A one-dimensional cluster A₃BC with contact forces

The real line holds three bosons A of mass 1, one particle B of mass 1 and one particle C of mass 9. H = Σpᵢ²/2mᵢ + Σgᵢⱼδ(xᵢ − xⱼ) over ten pairs (ħ = 1), where g(AA) = −1, g(AB) = −1, g(AC) = −4 and g(BC) = −1. Is A₃BC stable, and where is the bottom E of its spectrum?

Decimal bounds, including those on the margin of stability, are rounded outwards (lower ones down, upper ones up). Percentages come from the printed bounds.

A pair of reduced mass μ has the cusp exp(−κ|x|), with κ = −μg: κ(AA) = 1 × 1/2 = 1/2, κ(AB) = 1 × 1/2 = 1/2, κ(AC) = 4 × 9/10 = 18/5 and κ(BC) = 1 × 9/10 = 9/10. So A₂ is bound at −½ × 1/2 × 1 = −1/4, AB is bound at −½ × 1/2 × 1 = −1/4, AC is bound at −½ × 18/5 × 4 = −36/5 and BC is bound at −½ × 9/10 × 1 = −9/20.

Hall–Post: the internal kinetic energy is the sum of the pairs' relative ones with weights (mᵢ + mⱼ)/13, and each weight divides that pair's energy. That gives E ≥ −3 × (1/4)/(2/13) − 3 × (1/4)/(2/13) − 3 × (36/5)/(10/13) − (9/20)/(10/13) = −7683/200 = −38.4150.

Barta: E is at least the least Hψ/ψ of any positive ψ. The product ψ of the ten cusps cancels every δ, and decays in each gap at the rate a = Σκ of the pairs spanning it. With vᵢ = −∂ᵢ ln ψ/mᵢ, the ten orderings up to reflection have
ordering | a | v | Hψ/ψ = −Σ½mv² | probability
AAABC | 51/10, 46/5, 123/10, 117/10 | −51/10, −41/10, −31/10, 3/5, 13/10 | −34 | 0.0236
AAACB | 51/10, 46/5, 123/10, 12/5 | −51/10, −41/10, −31/10, 11/10, 12/5 | −1727/50 | 0.1152
AABAC | 51/10, 46/5, 48/5, 117/10 | −51/10, −41/10, −2/5, −21/10, 13/10 | −313/10 | 0.0303
AABCA | 51/10, 46/5, 48/5, 51/10 | −51/10, −41/10, −2/5, 1/2, 51/10 | −1781/50 | 0.0694
AACAB | 51/10, 46/5, 13/2, 12/5 | −51/10, −41/10, 3/10, 41/10, 12/5 | −331/10 | 0.2179
AACBA | 51/10, 46/5, 13/2, 51/10 | −51/10, −41/10, 3/10, 7/5, 51/10 | −179/5 | 0.1026
ABAAC | 51/10, 13/2, 48/5, 117/10 | −51/10, −7/5, −31/10, −21/10, 13/10 | −143/5 | 0.0428
ABACA | 51/10, 13/2, 48/5, 51/10 | −51/10, −7/5, −31/10, 1/2, 51/10 | −823/25 | 0.0983
ACAAB | 51/10, 48/5, 13/2, 12/5 | −51/10, −1/2, 31/10, 41/10, 12/5 | −1511/50 | 0.2089
BAAAC | 12/5, 13/2, 48/5, 117/10 | −12/5, −41/10, −31/10, −21/10, 13/10 | −259/10 | 0.0910
The least value, in AACBA, proves E ≥ −179/5 = −35.8000. The probabilities go as 1/Πa, and averaging with their unrounded values gives E ≤ −32.2170.

The v need not be a gradient. Squaring ∂ᵢ + mᵢvᵢ proves E ≥ −max Σ½mv² whenever the separation speeds of two neighbours, before and after their exchange, add up to at least −2g: 2 for AA, 2 for AB, 8 for AC and 2 for BC. The optimum rounds to this, with v reversed and negated in mirror images.
ordering | v | Σ½mv²
AAABC | −5, −4, −3, 0.61, 1.26 | 32.33025
AAACB | −4.97, −3.97, −2.97, 1.05, 2.4 | 32.4826
AABAC | −5.06, −4.06, −0.75, −2.36, 1.36 | 32.43285
AABCA | −4.92, −3.92, −0.41, 0.5, 4.78 | 32.41965
AACAB | −4.9, −3.9, 0.21, 4.19, 2.76 | 32.3953
AACBA | −4.89, −3.89, 0.29, 1.38, 4.81 | 32.4208
ABAAC | −5.13, −2, −3.31, −2.31, 1.42 | 32.37835
ABACA | −4.99, −1.74, −3.25, 0.57, 4.84 | 32.41995
ACAAB | −4.84, −0.63, 3.26, 4.26, 3.01 | 32.4165
BAAAC | −3.2, −4.33, −3.33, −2.33, 1.46 | 32.34555
In AACAB, for instance, AA has 2 × 1 = 2, AC has 4.11 + 3.89 = 8 with ACAAB, CA has 3.98 + 4.02 = 8 with AAACB and AB has −1.43 + 3.43 = 2 with AACBA. Hence E ≥ −32.4826.

For an upper bound, let the rate in a gap depend freely on the two groups that it separates: a = 5 for A–A₂BC, 2.7 for B–A₃C, 12.2 for C–A₃B, 9 for A₂–ABC, 6.8 for AB–A₂C, 9.9 for AC–A₂B and 12.1 for BC–A₃.
ordering | probability, rounded to sum to 1 | v | Σ½mv² | contacts Σga
AAABC | 0.0263 | −5, −4, −3.1, −0.1, 61/45 | 33.58 | −5 − 9 − 12.1 − 12.2 = −38.3
AAACB | 0.1190 | −5, −4, −3.1, 47/45, 2.7 | 33.86 | −5 − 9 − 48.4 − 2.7 = −65.1
AABAC | 0.0322 | −5, −4, −0.9, −2.3, 61/45 | 31.82 | −5 − 9 − 9.9 − 48.8 = −72.7
AABCA | 0.0785 | −5, −4, −0.9, 49/90, 5 | 34.74 | −5 − 9 − 9.9 − 20 = −43.9
AACAB | 0.2117 | −5, −4, 11/45, 4.1, 2.7 | 32.82 | −5 − 36 − 27.2 − 2.7 = −70.9
AACBA | 0.1143 | −5, −4, 11/45, 1.8, 5 | 34.89 | −5 − 36 − 6.8 − 5 = −52.8
ABAAC | 0.0426 | −5, −1.8, −3.1, −2.3, 61/45 | 29.84 | −5 − 6.8 − 9.9 − 48.8 = −70.5
ABACA | 0.1040 | −5, −1.8, −3.1, 49/90, 5 | 32.76 | −5 − 6.8 − 39.6 − 20 = −71.4
ACAAB | 0.1925 | −5, −49/90, 3.1, 4.1, 2.7 | 30.69 | −20 − 39.6 − 6.8 − 2.7 = −69.1
BAAAC | 0.0789 | −2.7, −4.1, −3.1, −2.3, 61/45 | 27.77 | −2.7 − 6.8 − 9.9 − 48.8 = −68.2
The unrounded entries give E ≤ −32.3186, and sums of 3, 8 and 24 such functions, with identical particles told apart and then symmetrized, give −32.3337, −32.3567 and −32.3601 (1.6 s).

Against E ≤ −32.3601, relative gaps are 19% for Hall–Post, 11% for Barta and 0.16% for the unrounded v, whose bound is −32.4134 (10 ms). Uncertified, the optimum's multipliers (and the trial state) give probability 0.215 (0.215) to AACAB, 0.180 (0.187) to ACAAB and 0.126 (0.123) to AAACB, the trial state's three likeliest orderings, while ⟨δ⟩ is 2.43 (2.42) for AA, 1.79 (1.76) for AB, 4.17 (4.17) for AC and 2.13 (2.16) for BC.

The same bound on the fragments gives thresholds of at least −27.9356 for B + A₃C, at least −19.2465 for A + A₂BC, at least −16.6786 for AB + A₂C, at least −8.9110 for A₂ + ABC, −41/5 for AC + A₂B, −5/2 for C + A₃B and −29/20 for BC + A₃. So A₃BC is stable, by at least 4.4245, or about 14% of |E|.